One electron in Li₃H₃¹¹⁺, with neighbouring nuclei 1.65 bohr apart

Nuclei of charges 3, 3, 3, 1, 1 and 1 are fixed on one triangle and then the other of a right prism with all edges 1.65 bohr. In atomic units and in the continuum, an electron has h = −∇²/2 − Σ Zₖ/rₖ. Bound its lowest level E.

Final and intermediate bounds are rounded outwards (lower ones down, upper ones up), with their coefficients rounded in the safe direction and distances between nuclei down. Gaps come from the printed bounds.

1. The united atom. With kinetic shares 1/4, 1/4, 1/4, 1/12, 1/12, 1/12, h is an average of atoms of charge 12, so E ≥ −12²/2 = −72.

2. One function on each nucleus. With K = (κ² − ∇²)/2, each 1/rₖ is K/κ on e^(−κrₖ) and at most K/(2κ) on its K-orthogonal complement (Coulomb Sturmians). In K's inner product their normalized overlap is S = (1 + κd)e^(−κd) at distance d. So h's nth level is at least −κ²/2 if Σ Zₖ + λₙ ≤ 2κ, where λₙ is the nth largest eigenvalue of SₖₗZₗ.
At κ = 7.51, S is at most 0.0001 (d = 1.65) and 0.0001 (d = 1.65√2), and λ₁ is at most the largest row sum with the weights 1, 1, 1, 0.01, 0.01, 0.01:
nuclei 1, 2 and 3: 3 + 6.01·0.0001 + 0.02·0.0001 ≤ 3.001
nuclei 4, 5 and 6: 1 + (3.02·0.0001 + 6·0.0001)/0.01 ≤ 1.091
As 12 + 3.001 ≤ 2·7.51, E ≥ −7.51²/2 ≥ −28.21.

3. A ball around each nucleus. For any vector field F, −∇² ≥ div F − F². Take F outward, of size Z(1 − x²) with x = r/a, in disjoint balls of radius a, and zero outside. In a ball that leaves the potential −W, with W ≤ Z²(1 − x²)²/2 + 2Zx/a + Σ Zₖ/(dₖ − ax), summed over the other nuclei at distances dₖ. That sum is convex, so it lies below its chord. The resulting quartic is convex for x ≥ 0.6, and below that x² − x⁴/2 ≥ 0.82x². Outside the balls the attraction is harmonic, so it peaks on a surface, where it's below W. Hence E ≥ −max W.
Nuclei 1, 2 and 3, a = 0.825: the chord runs from 7/1.65 + 2/2.333 ≤ 5.100 to 7/0.825 + 2/1.508 ≤ 9.812, so
W ≤ 9.6 + 11.99x − 9x² + 9x⁴/2 ≤ max(9.6 + 0.6·11.99 − 0.36·7.38, 17.09) = 17.09.
Nuclei 4, 5 and 6, a = 0.825: the chord runs from 5/1.65 + 6/2.333 ≤ 5.603 to 5/0.825 + 6/1.508 ≤ 10.04, so
W ≤ 6.103 + 6.862x − x² + x⁴/2 ≤ max(6.103 + 0.6·6.862 − 0.36·0.82, 12.465) ≤ 12.47.
So E ≥ −17.09.

4. A trial state. Put e^(−s) at nucleus 1, with s = 3r. Its kinetic energy is (1/2)·3², and its potential is 3·v(s), with v = 1/s − (1/s + 1)e^(−2s).
Charge 3 at the centre: v = 1.
Charge 7 at distance 1.65: s = 4.95 and v ≥ 0.20195.
Charge 2 at distance 1.65√2: s ≤ 7.0004 and v ≥ 0.14284.
So E ≤ (1/2)·3² − 3·(3 + 7·0.20195 + 2·0.14284) ≤ −9.59.

Result: −17.09 ≤ E ≤ −9.59. Relative to the trial state's total binding, 9.59, the gaps are 651% (united atom), 194% (Sturmians) and 78.2% (balls). A Gaussian basis gives −10.15 (uncertified), 6.94 above the lower bound and 0.56 below the upper. The nuclei repel by 39/1.65 + 18/(1.65√2) ≥ 31.35, so the total is at least 14.26, above the −9/2 of separated nuclei.

Second case. Nuclei of charges 3, 3, 3, 1, 1 and 1 are fixed on one triangle and then the other of a right prism with all edges 2 bohr.

1. The united atom. As in the last case.

2. A ball around each nucleus.
Nuclei 1, 2 and 3, a = 1: the chord runs from 7/2 + 2/2.828 ≤ 4.208 to 7 + 2/1.828 ≤ 8.095, so
W ≤ 8.708 + 9.887x − 9x² + 9x⁴/2 ≤ max(8.708 + 0.6·9.887 − 0.36·7.38, 14.095) = 14.095.
Nuclei 4, 5 and 6, a = 1: the chord runs from 5/2 + 6/2.828 ≤ 4.622 to 5 + 6/1.828 ≤ 8.283, so
W ≤ 5.122 + 5.661x − x² + x⁴/2 ≤ max(5.122 + 0.6·5.661 − 0.36·0.82, 10.283) = 10.283.
So E ≥ −14.095.

3. A trial state. Put e^(−s) at nucleus 1, with s = 3r. Its kinetic energy is (1/2)·3², and its potential is 3·v(s), with v = 1/s − (1/s + 1)e^(−2s).
Charge 3 at the centre: v = 1.
Charge 7 at distance 2: s = 6 and v ≥ 0.16665.
Charge 2 at distance 2√2: s ≤ 8.4853 and v ≥ 0.11785.
So E ≤ (1/2)·3² − 3·(3 + 7·0.16665 + 2·0.11785) ≤ −8.706.

Result: −14.095 ≤ E ≤ −8.706. Relative to the trial state's total binding, 8.706, the gaps are 727% (united atom) and 61.9% (balls). A Gaussian basis gives −8.984 (uncertified). The nuclei repel by 39/2 + 18/(2√2) ≥ 25.863, so the total is at least 11.768, above the −9/2 of separated nuclei.

Third case. Nuclei of charges 3, 3, 3, 1, 1 and 1 are fixed on one triangle and then the other of a right prism with all edges 3 bohr.

1. The united atom. As in the last case.

2. A ball around each nucleus.
Nuclei 1, 2 and 3, a = 1.5: the chord runs from 7/3 + 2/4.242 ≤ 2.805 to 7/1.5 + 2/2.742 ≤ 5.397, so
W ≤ 7.305 + 6.592x − 9x² + 9x⁴/2 ≤ max(7.305 + 6.592²/(4·7.38), 9.397) = 9.397.
Nuclei 4, 5 and 6, a = 1.5: the chord runs from 5/3 + 6/4.242 ≤ 3.082 to 5/1.5 + 6/2.742 ≤ 5.522, so
W ≤ 3.582 + 3.774x − x² + x⁴/2 ≤ max(3.582 + 0.6·3.774 − 0.36·0.82, 6.856) = 6.856.
So E ≥ −9.397.

3. A trial state. Put e^(−s) at nucleus 1, with s = 3r. Its kinetic energy is (1/2)·3², and its potential is 3·v(s), with v = 1/s − (1/s + 1)e^(−2s).
Charge 3 at the centre: v = 1.
Charge 7 at distance 3: s = 9 and v ≥ 0.11111.
Charge 2 at distance 3√2: s ≤ 12.728 and v ≥ 0.078566.
So E ≤ (1/2)·3² − 3·(3 + 7·0.11111 + 2·0.078566) ≤ −7.304.

Result: −9.397 ≤ E ≤ −7.304. Relative to the trial state's total binding, 7.304, the gaps are 886% (united atom) and 28.7% (balls). The nuclei repel by 39/3 + 18/(3√2) ≥ 17.242, so the total is at least 7.845, above the −9/2 of separated nuclei.